Ground-state bootstrap of two coupled Kerr oscillators with two-photon driving

Bosonic modes a and b have, with no cut-off on the number of quanta,
  H = a†²a² − 2a†a − 2(a†² + a²) + b†²b² − 2b†b − 2(b†² + b²) − 0.5(a†b + b†a) − (a†b† + ab).
Bound its lowest eigenvalue E₀ on both sides.

Bounds, including derived ones, are rounded outwards (lower ones down, upper ones up). Widths and growth factors come from the printed numbers, and keep two significant digits.

Means are taken in a ground state, averaged over (a, b) → (−a, −b), (a, b) → (b, a) and complex conjugation, so they are real. The equations of motion are
  [a, H] = 2a†a² − 4a† − 2a − b† − 0.5b
  [b, H] = 2b†b² − a† − 0.5a − 4b† − 2b
Stationarity, ⟨[O, H]⟩ = 0, gives
  O = a²: 4⟨a†a³⟩ − 2⟨a²⟩ − 8⟨a†a⟩ − ⟨ab⟩ − 2⟨b†a⟩ − 4 = 0
  O = ab: 2⟨a†a²b⟩ + 2⟨b†ab²⟩ − 0.5⟨a²⟩ − ⟨a†a⟩ − 4⟨ab⟩ − 8⟨b†a⟩ − 0.5⟨b²⟩ − ⟨b†b⟩ − 1 = 0
  O = b²: 4⟨b†b³⟩ − ⟨ab⟩ − 2⟨b†a⟩ − 2⟨b²⟩ − 8⟨b†b⟩ − 4 = 0
No operator lowers the ground energy, so ⟨O†[H, O]⟩ ≥ 0:
  O = a: −2⟨a†²a²⟩ + 4⟨a²⟩ + 2⟨a†a⟩ + ⟨ab⟩ + 0.5⟨b†a⟩ ≥ 0
  O = a†: 2⟨a†²a²⟩ − 4⟨a²⟩ + 2⟨a†a⟩ − ⟨ab⟩ − 0.5⟨b†a⟩ − 2 ≥ 0
  O = a†a: 8⟨a²⟩ + ⟨ab⟩ + 0.5⟨b†a⟩ ≥ 0
  O = a†b: 2⟨a†²b†a²b⟩ − 2⟨a†b†²ab²⟩ + ⟨a†a²b⟩ + 0.5⟨a†b†a²⟩ − 4⟨b†a²b⟩ + 4⟨a†ab²⟩ + 4⟨a†b†ab⟩ − ⟨b†ab²⟩ − 0.5⟨b†²ab⟩ − 2⟨b†²b²⟩ + 2⟨ab⟩ + 0.5⟨b†a⟩ + 4⟨b²⟩ ≥ 0

By themselves, squares O†O with O above degree 2 add nothing, since their leading terms can't cancel. They count in the rows that impose both ⟨O†O⟩ ≥ 0 and ⟨O†[H, O]⟩ ≥ 0. The table has the least and greatest ⟨H⟩ that the constraints allow, for all O up to a degree, from exactly checked semidefinite duals. The width between them is relative to 0.571, the best upper bound's gain over the best coherent state, whose energy is about −28.125.

constraints | free moments | lower | upper | width | seconds
squares only | 15 | −28.790 | none | — | 0.05
both, degree 2 | 21 | −28.786 | −7.104 | 38 | 0.1
both, degree 3 | 44 | −28.710 | −10.218 | 32 | 0.3
both, degree 4 | 78 | −28.695861 | −20.761 | 14 | 2
both, degree 5 | 125 | −28.695843915 | −28.695753 | 1.6×10⁻⁴ | 11
both, degree 6 | 187 | −28.695843904 | −28.69584291 | 1.7×10⁻⁶ | 81

A trial state with 30 oscillator states a mode gives E₀ ≤ −28.695843903. With constraints left out at degree 4, each bound's distance from the opposite end of the best interval, [−28.695843904, −28.695843903], grows by the factor in brackets:

restriction | lower | upper
O above degree 2 only annihilates | −28.755 (×3500) | −10.129 (×2.3)
O above degree 2 has at most one creation operator | −28.6999 (×240) | −10.966 (×2.2)
no O above degree 2 mixes modes | −28.6977 (×110) | −10.183 (×2.3)
⟨O†[H, O]⟩ ≥ 0 only to degree 3, stationarity kept | −28.695866 (×1.3) | −20.581 (×1.0)
⟨O†O⟩ only to degree 3 | −28.6976 (×100) | −10.302 (×2.3)

With ⟨H⟩ at most the trial state's energy, the constraints bound other means, beside uncertified values.

mean of | certified at degree 4 | an optimum with squares only
a†a | [3.87980, 3.87986] | 3.89
a†²a² | [14.02850, 14.02883] | 13.98
a†² + a² | [7.40310, 7.40319] | 7.39
a†b + b†a | [7.68160, 7.68174] | 7.70
a†b† + ab | [7.78038, 7.78050] | 7.77
a†b†ab | [15.26122, 15.26156] | 15.26

The best coherent state, rounded to a = 1.9 and b = 1.9, gives E₀ ≤ −28.085. The ratio ⟨a†²a²⟩/⟨a†a⟩² is in [0.9319, 0.9320], so the number distribution is narrower than Poisson's. The covariance of a†a and b†b is positive, in [0.20790, 0.20872].